Raising a lower bound with many small moment matrices: 6 electrons in 5 orbitals of aminoacetonitrile with its C3–N4 bond stretched to 2.65 Å

Aminoacetonitrile (C₂H₄N₂, SMILES NCC#N, with its heavy atoms numbered from the left), with its C3–N4 bond stretched from 1.14 to 2.65 Å. Its heavy atoms lie in the xy plane. We keep 6 electrons in 5 atom-centred combinations of RHF/6-31G orbitals, and freeze the other 24. They are 1 = s(N4), 2 = pz(N4), 3 = p(C3), 4 = p(N4), 5 = pz(C3).

Let a_p and b_p remove an up and a down electron from orbital p, and E_pq = a_p†a_q + b_p†b_q. Then H = Σ h_pq E_pq + ½ Σ (pq|rs) (E_pq E_rs − δ_qr E_ps) is defined by these rounded integrals, with h_pq = h_qp and (pq|rs) = (qp|rs) = (rs|pq). Any others are set to zero. That can drop small repulsion integrals, apart from their mean field, which we add to h. With that and the rounding, this H is only a model of the active space. Energies are in millihartree.
h11 = −3568, h22 = −3048, h33 = −1316, h44 = −2974, h55 = −1285, h13 = 4, h14 = 11, h25 = −1, h34 = 21
(11|11) = 683, (11|22) = 653, (11|33) = 196, (11|44) = 635, (11|55) = 193, (22|22) = 674, (22|33) = 193, (22|44) = 590, (22|55) = 191, (33|33) = 569, (33|44) = 199, (33|55) = 525, (44|44) = 638, (44|55) = 195, (55|55) = 602
(12|12) = 134, (14|14) = 129, (24|24) = 33, (34|34) = 2, (35|35) = 29
(11|14) = 3, (11|25) = −3, (11|34) = −12, (22|25) = −3, (22|34) = −11, (33|14) = −6, (33|25) = −4, (33|34) = −14, (44|14) = −4, (44|25) = −2, (44|34) = −12, (55|14) = −5, (55|25) = −5, (55|34) = −14
(12|24) = −2, (13|14) = −3

E₀ is the lowest energy of this finite-basis H for 6 electrons with total spin 0. ⟨H⟩ is linear in the moments γ_pq = ⟨E_pq⟩ and Γ(pq|rs) = ⟨E_pq E_rs⟩ − δ_qr γ_ps, the spin-free one- and two-electron reduced density matrices (RDMs). As H is real, we can take the state to be real, with γ_pq = γ_qp and Γ(pq|rs) = Γ(rs|pq) = Γ(qp|sr). Minimizing ⟨H⟩ over all values of the moments that meet a chosen set of necessary conditions is a semidefinite program, and gives a lower bound (the variational 2-RDM method, or bootstrap).

Our operators are the excitations E_pq, the triplet excitations M_pq = √6 b_p†a_q, the singlet pairs S_pq = b_q a_p + b_p a_q, the triplet pairs T_pq = √6 a_q a_p, the hole pairs S† and T†, and c_p = √2 a_p and c†. The square roots only clear fractions. Averaging a state over all directions of its spin leaves γ and Γ unchanged, so we always do so, for trial states too. Then γ and Γ determine the averages of our operators' products. Normal ordering gives
⟨E_pq†E_rs⟩ = δ_pr γ_qs + Γ(qp|rs)
⟨M_pq†M_rs⟩ = 3δ_pr γ_qs − Γ(qp|rs) − 2Γ(qs|rp)
⟨S_pq†S_rs⟩ = Γ(pr|qs) + Γ(ps|qr)
⟨T_pq†T_rs⟩ = Γ(pr|qs) − Γ(ps|qr)
For holes, add 2δ_pq w_rs + 2δ_rs w_pq − δ_ps w_rq − δ_rq w_ps to each Γ(pq|rs), where w = δ − γ.

The N-representability conditions that we impose are:
- Sum rules, two for the number of electrons and one for the total spin: R = Σ γ_pp − 6, R_pq = Σ_r Γ(pq|rr) − 5γ_pq and V_pq = Σ_r Γ(pr|rq) + γ_pq are zero.
- Box bounds: 0 ≤ γ_pp ≤ 2, 0 ≤ Γ(pp|qq) ≤ 4, and any other γ is within ±1 and Γ within ±2.
- ⟨A†A⟩ ≥ 0 for each single operator A above.
- The square O†O has ⟨O†O⟩ ≥ 0 for every real combination O of the operators in a chosen basis, so that their moment matrix ⟨A†B⟩ is positive semidefinite. It has a block for each type of operator, and the constant 1 counts as type E. Complete blocks give the P (S, T), Q (S†, T†) and G (E, M) conditions.

This H is small enough to diagonalize, so we do that first. To make a trial state, we take the main kets of the exact lowest state, and optimize and round their amplitudes. This trial state, which we don't normalize, gives an upper bound. In its kets, pq creates the singlet pair a_p†b_q† + a_q†b_p†, and pp creates a_p†b_p†.
ψ = 100|11 22 34⟩ + 24|11 22 44⟩ + 17|11 25 44⟩ + 14|11 22 33⟩ + 5|11 25 34⟩ − |22 33 44⟩
Its energy is U ≈ −10568.728, and its correlation energy, counted from the determinant of its most occupied natural orbitals, is 136. The orbitals hold 2.00, 1.97, 0.96, 1.04 and 0.03 electrons. By the gap we mean U minus the lower bound, and by a gain or loss a rise or fall of the lower bound. We also solve with complete blocks beforehand, and use that bound and E₀ to judge our progress and decide when to stop.

We start with these operators in the basis:
Complete blocks: S, S†, T, T†
The bound is then −10827.2.

Small matrices are cheaper than large ones, so instead of enlarging that basis we now choose small sets of operators of one type, and require each set's own moment matrix to be positive semidefinite. Sets may overlap. A step can start a new set, extend one, or merge two, and its cost is the number of new entries below the diagonal. At each step we look for moves that would rule out the current minimizer, and shortlist them by cheap estimates that use ψ. We try each candidate by solving again, and keep the one that gains most for its cost. Those that we show or work through are picked afterwards: the best of each sort of move, and a random sample of the others. Choices are made before rounding, and ties or very near ties are broken arbitrarily. Gains, losses and computed bounds follow from the rounded gaps, so a very small gain or loss shows as zero. Moments, matrix entries, weights and other diagnostics are each rounded from unrounded values, so they can disagree in the last digits, or show as zero when small. Numbers are computed in floating point unless they are called proved. Proved bounds are rounded outwards, and the windows between them come from the printed numbers, as do percentages. By the minimizer we mean the optimal moments, taken near their analytic centre if they aren't unique.

The dual solution is a certificate: it writes ⟨H⟩ as the bound plus nonnegative terms, such as weighted squares. A term's slack is its value in ψ, so the slacks add up to the gap and show where the bound, or ψ, falls short. In a tight certificate, an operator's square can therefore have a large weight only if the operator nearly annihilates ψ. A certificate's split into squares isn't unique, so squares that we quote in different places can come from different splits.

Step 1. The gap is 258.5. We try 18 candidates, and show 7.
Slack in each block or other part of the certificate, leaving out any that rounds to zero: S 4, S† 142, T† 113.
Terms with most slack, taking at most one from each block: the square of T35† + 0.16 T45† + … with weight 40 has 111; the square of S55† + 0.17 S25† − 0.09 S22† + 0.09 S33† + … with weight 23 has 88.
The minimizer has γ22 = 1.01 (1.97 in ψ). For A = M32 and B = M35,
⟨A†A⟩ = 3γ22 − 2Γ(22|33) − Γ(23|32) = 0.0833
⟨A†B⟩ = 3γ25 − Γ(23|35) − 2Γ(25|33) = 0.505, ⟨B†B⟩ = 3γ55 − 2Γ(33|55) − Γ(35|53) = 2.95
So O = A − 0.17B has ⟨O†O⟩ = −0.0031, against 3.0 in ψ.
candidate | a violated O | ⟨O†O⟩ | in ψ | cost | gain
start {E23, E45} | E23 − E45 | −0.022 | 0.0047 | 1 | 0.0
start {E33, E44, E55} | E44 − 0.9 E55 − 0.5 E33 | −2.4 | 0.38 | 3 | 202.4
start {M23, M24} | M23 − 0.03 M24 | −0.0029 | 0.0056 | 1 | 0.0
start {M23, M53} | M23 + 0.03 M53 | −0.0029 | 0.0012 | 1 | 0.0
start {M32, M35} | M32 − 0.17 M35 | −0.0031 | 3.0 | 1 | 0.0
start {M35, M45} | M45 + 0.03 M35 | −0.0030 | 0.0056 | 1 | 0.0
start {M42, M45} | M45 − 0.03 M42 | −0.0030 | 0.0012 | 1 | 0.0
We start {E33, E44, E55}.

Step 2. The gap is 56.1. We try 18 candidates, and show 7.
Terms with most slack: the square of T35† + 0.84 T45† − 0.42 T23† + 0.06 T24† + … with weight 7.1 has 24; the square of E55 + 0.78 E33 − 0.68 E44 with weight 149 has 13; the square of S34† + 0.91 S33† − 0.32 S13† − 0.31 S11† + … with weight 8.6 has 10.
The off-diagonal moments that lower the minimizer's energy most, relative to ψ, are Γ(14|41) = −1.36 (−1.04 in ψ; coefficient 129 in ⟨H⟩, counting every term with this moment), Γ(11|34) = 1.40 (0.74 in ψ; coefficient −24 in ⟨H⟩), Γ(22|34) = 1.33 (0.72 in ψ; coefficient −22 in ⟨H⟩) and Γ(34|44) = 0.57 (0.24 in ψ; coefficient −24 in ⟨H⟩).
The minimizer has Γ(22|22) = 0.85 (1.94 in ψ) and γ25 = 0.61 (0.13 in ψ; coefficient −2 in ⟨H⟩). For A = E33, B = E22 and C = E25,
⟨A†A⟩ = γ33 + Γ(33|33) = 0.75
⟨A†B⟩ = Γ(22|33) = 1.26, ⟨B†B⟩ = γ22 + Γ(22|22) = 2.28
⟨A†C⟩ = Γ(25|33) = 0.08, ⟨B†C⟩ = γ25 + Γ(22|25) = 1.22, ⟨C†C⟩ = γ55 + Γ(25|52) = 0.81
So O = A − 0.9B + 0.9C has ⟨O†O⟩ = −0.85, against 0.50 in ψ.
candidate | a violated O | ⟨O†O⟩ | in ψ | cost | gain
add E25 to {E33, E44, E55} | E25 − E44 + 0.9 E55 + 0.7 E33 | −1.0 | 0.10 | 3 | 12.7
add E34 to {E33, E44, E55} | E33 + 0.9 E55 − 0.6 E44 − 0.3 E34 | −0.10 | 0.19 | 3 | 4.0
add E43 to {E33, E44, E55} | E44 − 0.9 E55 − 0.8 E43 − 0.7 E33 | −0.77 | 0.65 | 3 | 16.0
add E52 to {E33, E44, E55} | E55 + 0.9 E33 − 0.8 E44 + 0.1 E52 | −0.0093 | 0.16 | 3 | 0.6
start {E22, E25, E33} | E33 − 0.9 E22 + 0.9 E25 | −0.85 | 0.50 | 3 | 6.1
start {E25, E43} | E25 − 0.9 E43 | −0.055 | 1.0 | 1 | 0.1
start {M23, M45} | M23 + 0.5 M45 | −0.078 | 0.0087 | 1 | 0.0
We add E43 to {E33, E44, E55}.

Step 3. The gap is 40.1. We try 18 candidates, and show 5.
Terms with most slack: the square of S25 − 0.87 S22 − 0.07 S33 − 0.03 S55 + … with weight 7.2 has 18; the square of S44† + 0.9 S34† + 0.36 S33† − 0.32 S11† + … with weight 10 has 9; the square of E55 + 0.88 E33 − 0.78 E44 + 0.14 E43 with weight 123 has 7.
The minimizer has Γ(22|22) = 0.42 (1.94 in ψ), γ22 = 1.21 (1.97 in ψ), γ33 = 1.04, γ55 = 0.35, Γ(22|33) = 1.57, Γ(22|55) = 0.42, Γ(33|33) = 0.14, Γ(33|55) = 0.01 and Γ(55|55) = 0.07. For O = E33 − 0.9 E22 + 0.5 E55,
⟨O†O⟩ = [γ33 + Γ(33|33)] + 0.81[γ22 + Γ(22|22)] + 0.25[γ55 + Γ(55|55)] − 1.8Γ(22|33) + Γ(33|55) − 0.9Γ(22|55) = 1.18 + 1.32 + 0.11 − 2.83 + 0.01 − 0.38 = −0.59, against 0.69 in ψ.
candidate | a violated O | ⟨O†O⟩ | in ψ | cost | gain
add E22 to {E33, E43, E44, E55} | E33 − 0.9 E22 + 0.5 E55 | −0.59 | 0.69 | 4 | 29.3
start {E22, E25, E33} | E22 − E33 − 0.7 E25 | −1.0 | 0.86 | 3 | 8.9
start {E22, E33, E55} | E33 − 0.9 E22 + 0.5 E55 | −0.59 | 0.69 | 3 | 14.0
start {M25, M52} | M25 + 0.02 M52 | −0.0014 | 0.0023 | 1 | 0.1
start {M32, M35, M42} | M32 − 0.5 M35 + 0.3 M42 | −0.53 | 2.6 | 3 | 1.5
We add E22 to {E33, E43, E44, E55}.

Step 4. The gap is 10.82. We try 18 candidates, and show 7.
Terms with most slack: the square of E33 + 0.85 E55 − 0.41 E22 − 0.31 E44 + … with weight 147 has 4.2; the square of T23† − 0.68 T24† − 0.49 T35† + 0.14 T45† + … with weight 4.7 has 3.0.
The minimizer has Γ(25|44) = 0.93 (0.17 in ψ; coefficient −4 in ⟨H⟩), Γ(44|55) = 0.47 (0.06 in ψ), γ44 = 1.19, γ55 = 0.24, Γ(25|52) = 0.24, Γ(25|55) = 0.00, Γ(44|44) = 0.42 and Γ(55|55) = 0.00. For O = E25 + 0.8 E55 − 0.7 E44,
⟨O†O⟩ = [γ55 + Γ(25|52)] + 0.64[γ55 + Γ(55|55)] + 0.49[γ44 + Γ(44|44)] + 1.6Γ(25|55) − 1.4Γ(25|44) − 1.12Γ(44|55) = 0.48 + 0.15 + 0.79 + 0.00 − 1.30 − 0.53 = −0.41, against 0.35 in ψ.
candidate | a violated O | ⟨O†O⟩ | in ψ | cost | gain
add E13 to {E22, E33, E43, E44, E55} | E13 − 0.8 E55 + 0.44 E44 − 0.35 E33 − 0.11 E43 | −0.0026 | 0.012 | 5 | 0.00
add E34 to {E22, E33, E43, E44, E55} | E55 + 0.6 E33 − 0.6 E44 − 0.1 E34 + 0.1 E43 | −0.029 | 0.0068 | 5 | 5.07
start {E13, E41} | E13 − 0.02 E41 | −0.00032 | 0.00010 | 1 | 0.00
start {E22, E25, E33} | E33 + 0.9 E25 − 0.7 E22 | −0.49 | 0.11 | 3 | 4.27
start {E25, E44, E55} | E25 + 0.8 E55 − 0.7 E44 | −0.41 | 0.35 | 3 | 2.54
start {M11, M13} | M11 + 0.8 M13 | −0.0010 | 0.00018 | 1 | 0.03
start {M25, M34, M43} | M25 − 0.3 M43 − 0.1 M34 | −0.0070 | 0.0025 | 3 | 0.00
We start {E22, E25, E33}.

Step 5. The gap is 6.55. We try 21 candidates, and show 7.
Slack by part: E 4.5, S 0.4, S† 1.0, T† 0.7.
Terms with most slack: the square of E33 + 0.98 E55 − 0.47 E44 − 0.33 E22 + … with weight 109 has 3.8; the square of S44† − 0.64 S11† − 0.37 S13† + 0.25 S34† + … with weight 42 has 0.9.
Off the diagonal, the energy is lowered most by Γ(14|41) = −1.09 (−1.04 in ψ; coefficient 129 in ⟨H⟩), Γ(11|34) = 0.89 (0.74 in ψ; coefficient −24 in ⟨H⟩), Γ(22|34) = 0.82 (0.72 in ψ; coefficient −22 in ⟨H⟩) and Γ(11|25) = 0.58 (0.26 in ψ; coefficient −6 in ⟨H⟩).
candidate | a violated O | ⟨O†O⟩ | in ψ | cost | gain
merge {E22, E33, E43, E44, E55} and {E22, E25, E33} | E55 − 0.7 E44 + 0.6 E25 + 0.5 E33 | −0.057 | 0.043 | 3 | 0.47
add E34 to {E22, E33, E43, E44, E55} | E55 + 0.7 E33 − 0.7 E44 − 0.2 E34 + 0.2 E43 | −0.042 | 0.025 | 5 | 4.85
add the constant to {E22, E25, E33} | E33 − 0.9 E22 + 0.5 E25 + 0.6 | −0.020 | 0.038 | 3 | 0.32
add E11 to {E22, E25, E33} | E33 − 0.9 E22 + 0.5 E25 + 0.3 E11 | −0.019 | 0.038 | 3 | 0.31
start {M24, M35} | M24 − M35 | −0.19 | 0.18 | 1 | 0.00
start {M25, M33, M44} | M25 + 0.5 M33 + 0.5 M44 | −0.020 | 0 | 3 | 0.05
start {M43, M44} | M43 − 0.22 M44 | −0.0039 | 0.019 | 1 | 0.03
We add E34 to {E22, E33, E43, E44, E55}.

Step 6. The gap is 1.699. We try 20 candidates, and show 8.
Terms with most slack: the square of E33 + 0.94 E55 − 0.46 E44 − 0.27 E22 + … with weight 129 has 0.54; the square of T24† − 0.09 T45† + 0.05 T12† + … with weight 78 has 0.46.
The minimizer has Γ(23|54) = −0.147 (0.00 in ψ; coefficient 0 in ⟨H⟩), Γ(24|53) = −0.15 (0.00 in ψ; coefficient 0 in ⟨H⟩), γ44 = 1.09, γ55 = 0.09, Γ(22|44) = 2.01, Γ(24|42) = −1.01, Γ(33|55) = 0.01 and Γ(35|53) = −0.01. For O = M24 − M35,
⟨O†O⟩ = [3γ44 − 2Γ(22|44) − Γ(24|42)] + [3γ55 − 2Γ(33|55) − Γ(35|53)] + 2[2Γ(23|54) + Γ(24|53)] = 0.26 + 0.26 − 0.89 = −0.37, against 0.18 in ψ.
candidate | a violated O | ⟨O†O⟩ | in ψ | cost | gain
merge {E22, E25, E33} and {E22, E33, E34, E43, E44, E55} | E25 + 0.8 E55 − 0.6 E44 + 0.4 E33 − 0.1 E34 − 0.1 E43 | −0.050 | 0.038 | 4 | 0.454
add E43 to {E22, E25, E33} | E25 + 0.6 E33 − 0.4 E22 − 0.2 E43 | −0.011 | 0.054 | 3 | 0.084
add E55 to {E22, E25, E33} | E33 + 0.6 E25 − 0.57 E22 + 0.4 E55 | −0.015 | 0.019 | 3 | 0.208
add E25 to {E22, E33, E34, E43, E44, E55} | E55 + 0.7 E25 − 0.7 E44 + 0.6 E33 − 0.1 E34 | −0.049 | 0.014 | 6 | 0.454
add E52 to {E22, E33, E34, E43, E44, E55} | E33 − 0.5 E22 + 0.5 E55 + 0.1 E43 − 0.06 E34 − 0.06 E52 | −0.0044 | 0.0022 | 6 | 0.926
start {M11, M13} | M11 + 0.8 M13 | −0.00055 | 0.00018 | 1 | 0.012
start {M22, M25} | M25 − 0.1 M22 | −0.0022 | 0.00095 | 1 | 0.017
start {M24, M35} | M24 − M35 | −0.37 | 0.18 | 1 | 0.003
We add E52 to {E22, E33, E34, E43, E44, E55}.

Step 7. The gap is 0.773. We try 21 candidates, and show 7.
Terms with most slack: the square of E33 + 0.72 E25 − 0.56 E22 with weight 17 has 0.31; the square of S11† + 0.53 S13† + 0.39 S14† + 0.26 S22† + … with weight 139 has 0.14.
The minimizer has γ33 = 0.922 (0.955 in ψ) and Γ(13|31) = −0.922 (−0.955 in ψ; coefficient 0 in ⟨H⟩). For A = M13 and B = M41,
⟨A†A⟩ = 3γ33 − 2Γ(11|33) − Γ(13|31) = 0.00032
⟨A†B⟩ = −3Γ(13|14) = −0.053, ⟨B†B⟩ = 3γ11 − 2Γ(11|44) − Γ(14|41) = 2.77
So O = A + 0.02B has ⟨O†O⟩ = −0.00069, against 0.00031 in ψ.
candidate | a violated O | ⟨O†O⟩ | in ψ | cost | gain
merge {E22, E25, E33} and {E22, E33, E34, E43, E44, E52, E55} | E25 + 0.4 E55 − 0.2 E43 − 0.2 E44 − 0.01 E52 + 0.002 E34 | −0.012 | 0.027 | 5 | 0.406
add E55 to {E22, E25, E33} | E33 + 0.7 E25 − 0.56 E22 + 0.4 E55 | −0.017 | 0.014 | 3 | 0.188
start {M13, M41} | M13 + 0.02 M41 | −0.00069 | 0.00031 | 1 | 0.022
start {M22, M25, M55} | M25 − 0.7 M22 − 0.7 M55 | −0.032 | 0 | 3 | 0.046
start {M23, M45} | M23 + M45 | −0.15 | 0.014 | 1 | 0.000
start {M25, M33, M44} | M25 + 0.7 M33 + 0.7 M44 | −0.032 | 0 | 3 | 0.050
start {M25, M44} | M25 + 0.02 M44 | −0.0014 | 0.0011 | 1 | 0.013
We merge {E22, E25, E33} and {E22, E33, E34, E43, E44, E52, E55}.

We stop here, because the gap meets our target of 0.564. We did try 19 more candidates, which would have gained up to 0.024, but we leave them out. We end with 1 set and 28 entries, for which the bound is −10569.095 and the gap is 0.367:
set | loss if removed
E22, E25, E33, E34, E43, E44, E52, E55 | 258.1

Completing every block, which gives all of P, Q and G, would leave a gap of 0.256. Adding the T1 and T2 conditions as well, ⟨O†O + OO†⟩ ≥ 0 for every cubic O, would leave 0.167.

For a proof in whole numbers, we take the conditions that we chose, and leave out operators or split blocks wherever that loses little. We then search for whole numbers near their sum-of-squares certificate for 400⟨H⟩, by lattice reduction and simulated annealing, having found nothing good enough for 100⟨H⟩. Each Gram matrix Z below is given by its lower triangle. It is positive semidefinite, since in Gaussian elimination every pivot is positive, and so Σ Z_AB ⟨A†B⟩ ≥ 0.

E33: 73526
E55: 61765 53080
E22: −27137 −22384 10168
E44: −19693 −17362 6969 5866
E43: 10443 8921 −3800 −2902 1507
E34: −6577 −5573 2410 1796 −940 591
E25: 4254 3279 −1678 −941 543 −368 470
E52: −3302 −2811 1206 909 −474 297 −178 150
Pivots: 73526, 1195, 10, 2.2, 2.7, 0.63, 13, 0.30

S35: 12095
S45: 387 58
S23: −414 −18 15
Pivots: 12095, 46, 0.33

S55: 15948
S33: 2897 551
S25: −163 −24 5
Pivots: 15948, 25, 2.1

S14†: 160153
S11†: 954 114488
S13†: 1847 −533 65856
S44†: −446 12900 0 22032
S22†: −400 13400 0 3300 19495
S34†: −533 −600 −846 3000 0 477
S25†: 0 0 0 0 715 0 70
S33†: 0 0 −533 670 0 114 24 48
S55†: 0 0 0 0 89 0 8 3 1
Pivots: 160153, 114482, 65832, 20577, 17769, 2.1, 11, 0.74, 0.03

S12†: 160771
S15†: 479 67410
S24†: −46 0 35975
S23†: −533 0 3342 3369
S45†: 0 −646 695 −402 91
S35†: 0 −533 421 217 −14 20
Pivots: 160771, 67409, 35975, 3057, 0.18, 0.46

T12†: 42633
T24†: −1379 23158
T23†: 0 2976 3261
T15†: 790 0 0 2489
T45†: 0 −1006 420 −21 149
T35†: 0 −421 −114 0 7 9
Pivots: 42633, 23113, 2878, 2474, 0.13, 0.02

T14†: 44710
T34†: 0 2347
T13†: 2681 221 1507
Pivots: 44710, 2347, 1325

Sum rules: −315025 R − 27994 R11 + 1066 R13 − 2666 R14 + 85798 R22 − 4938 R25 + 39031 R33 − 18656 R34 + 77131 R44 + 35295 R55 − 64382 V11 + 1066 V13 + 1250 V14 − 156 V22 + 622 V25 + 33 V33 − 732 V34 + 539 V44 − 539 V55
Subtract the averages of all these from 400⟨H⟩. For example, these coefficients of 400⟨H⟩ split as follows:
γ34: 16800 = −18958 (E) − 22806 (S†) − 33984 (T†) + 92548 (sum rules)
Γ(11|34): −9600 = 3694 (S†) + 5362 (T†) − 18656 (sum rules)
Γ(12|21): 53600 = 160771 (S†) − 42633 (T†) − 64538 (sum rules)
Γ(14|41): 51600 = 160153 (S†) − 44710 (T†) − 63843 (sum rules)
Γ(22|34): −8800 = −2780 (E) + 6684 (S†) + 5952 (T†) − 18656 (sum rules)
Γ(24|42): 13200 = 35975 (S†) − 23158 (T†) + 383 (sum rules)
Γ(34|44): −9600 = −2212 (E) + 12000 (S†) − 19388 (sum rules)
The remainder is −4224368 − 1604γ11 + 2γ13 − 2γ14 − 26γ22 + 25γ55 − 8Γ(11|22) + 12Γ(33|33) + 20Γ(33|55) + 666Γ(55|55), which by the box bounds is at least −4227664.
So E₀ ≥ −4227664/400. The computed bound was −10569.095, so this shorter proof gives up 0.065.

With the trial state, we have proved −10569.160 ≤ E₀ ≤ −10568.728, a window of 0.432, or 0.32% of ψ's correlation energy. Our earlier diagonalization gave E₀ ≈ −10568.893, so the lower bound is off by 0.267 and the upper by 0.165.